Critical couplings of the hard sphere with a van der Waals tail in four dimensions, from Birman–Schwinger traces

In the continuum in four dimensions, H = −∇² − g v(r) (ħ = 1, mass ½), with v(r) = 1/r⁶ outside a hard core at r = 1, where the wavefunction vanishes. Bound states with ℓ = 0 appear at couplings g₁ < g₂ < …. Bound the first two from the sums Tₙ = Σⱼ gⱼ⁻ⁿ, then repeat for ℓ = 1 and for ℓ = 2.

Bounds are rounded outwards (lower ones down, upper ones up). Percentages come from the printed numbers.

At zero energy the decaying radial function is f/r², with f″ − f′/r = −g v f and f(∞) = 1. It fits the core when the Jost function D(g) = f(1) vanishes. In f = Σ(−g)ⁿfₙ, with f₀ = 1, the step from v fₙ to fₙ₊₁ turns r^(−p) into r^(2−p)/((p − 2)p). With D = Σ(−g)ⁿdₙ:

v f₀ = 1/r⁶
f₁ = 1/(24r⁴)
d₁ = 1/24 ≈ 0.04166667
v f₁ = 1/(24r¹⁰)
f₂ = 1/(1920r⁸)
d₂ = 1/1920 ≈ 0.0005208333
v f₂ = 1/(1920r¹⁴)
f₃ = 1/(322560r¹²)
d₃ = 1/322560 ≈ 3.100198×10⁻⁶
v f₃ = 1/(322560r¹⁸)
f₄ = 1/(92897280r¹⁶)
d₄ = 1/92897280 ≈ 1.076458×10⁻⁸
d₅ = 1/40874803200, d₆ = 1/25505877196800

Decimals are shown rounded, and later steps use unrounded values. D is the determinant Π(1 − g/gⱼ) of a positive kernel, so T₁ = d₁, T₂ = d₁T₁ − 2d₂, and so on by Newton's identities:

T₂ = 1/576 − 1/960 = 1/1440 ≈ 0.0006944444
T₃ = 1/34560 − 1/46080 + 1/107520 = 1/60480 ≈ 0.00001653439
T₄ = 1/1451520 − 1/2764800 + 1/7741440 − 1/23224320 = 1/2419200 ≈ 4.133598×10⁻⁷
T₅ ≈ 1.043838×10⁻⁸, T₆ ≈ 2.642095×10⁻¹⁰

Positivity means Tₙ^(−1/n) < g₁ < Tₙ₋₁/Tₙ. By Bonferroni's inequalities, the first zero of D cut off at order n is a lower bound for odd n and an upper one for even n. A validated node count gives 39.478417 < g₁ < 39.478418, and brackets give each printed bound's relative error, from the middle of that interval.

n | Tₙ^(−1/n) | Tₙ₋₁/Tₙ | zero at order n
1 | 24.0 (39%) | none | 24.0 (39%)
2 | 37.9 (4.0%) | 60.0 (52%) | none
3 | 39.25 (0.58%) | 42.0 (6.4%) | 37.9 (4.0%)
4 | 39.438 (0.10%) | 40.00 (1.3%) | 39.66 (0.46%)
5 | 39.4705 (0.020%) | 39.60 (0.31%) | 39.467 (0.029%)
6 | 39.4767 (0.0044%) | 39.508 (0.075%) | 39.47895 (0.0013%)

Four traces also define a 2×2 Ritz problem, (T₁ − gT₂)(T₃ − gT₄) = (T₂ − gT₃)², or g² − 420g + 15120 = 0. Its roots G₁ ≈ 39.765 and G₂ ≈ 380.24 give g₁ ≤ 39.77, 1.8 times closer than T₃/T₄, and g₂ ≤ 381. Taking G₂⁻⁴ ≈ 4.78×10⁻¹¹ out of T₄ raises that trace's bound from 39.4382 to g₁ ≥ 39.4394, which removes 3.0% of its error. Taking G₁⁻² ≈ 0.00063241 out of T₂ gives g₂ ≥ 126, which is 20% below the node count's g₂ ≈ 157.91.

For ℓ = 1, the divisor is (p − 2)(p + 2):
v f₀ = 1/r⁶
f₁ = 1/(32r⁴)
d₁ = 1/32 = 0.03125
v f₁ = 1/(32r¹⁰)
f₂ = 1/(3072r⁸)
d₂ = 1/3072 ≈ 0.0003255208
v f₂ = 1/(3072r¹⁴)
f₃ = 1/(589824r¹²)
d₃ = 1/589824 ≈ 1.695421×10⁻⁶
d₄ = 1/188743680
T₂ = 1/1024 − 1/1536 = 1/3072 ≈ 0.0003255208
T₃ = 1/98304 − 1/98304 + 1/196608 = 1/196608 ≈ 5.086263×10⁻⁶
T₄ = 1/6291456 − 1/9437184 + 1/18874368 − 1/47185920 = 1/11796480 ≈ 8.477105×10⁻⁸
Then g² − 576g + 30720 = 0, so 58.60 ≤ g₁ ≤ 59.48 and, from T₂, 152 ≤ g₂ ≤ 517.

For ℓ = 2, the divisor is (p − 2)(p + 4):
v f₀ = 1/r⁶
f₁ = 1/(40r⁴)
d₁ = 1/40 = 0.025
v f₁ = 1/(40r¹⁰)
f₂ = 1/(4480r⁸)
d₂ = 1/4480 ≈ 0.0002232143
v f₂ = 1/(4480r¹⁴)
f₃ = 1/(967680r¹²)
d₃ = 1/967680 ≈ 1.033399×10⁻⁶
d₄ = 1/340623360
T₂ = 1/1600 − 1/2240 = 1/5600 ≈ 0.0001785714
T₃ = 1/224000 − 1/179200 + 1/322560 = 1/504000 ≈ 1.984127×10⁻⁶
T₄ = 1/20160000 − 1/25088000 + 1/38707200 − 1/85155840 = 37/1552320000 ≈ 2.383529×10⁻⁸
Then g² − 756g + 55440 = 0, so 80.48 ≤ g₁ ≤ 82.3 and, from T₂, 179 ≤ g₂ ≤ 674.

In these two cases node counts give g₁ ≈ 58.728 and 80.763, and g₂ ≈ 196.87 and 238.72, so g₂/g₁ goes from 4.00 to 3.35 and 2.96. Bargmann's 1/T₁ now falls short of g₁ by 46% and 50%, and T₂^(−1/2) by 5.6% and 7.3%. Since 82.3 < 126, the first ℓ = 2 level binds before the second ℓ = 0 level.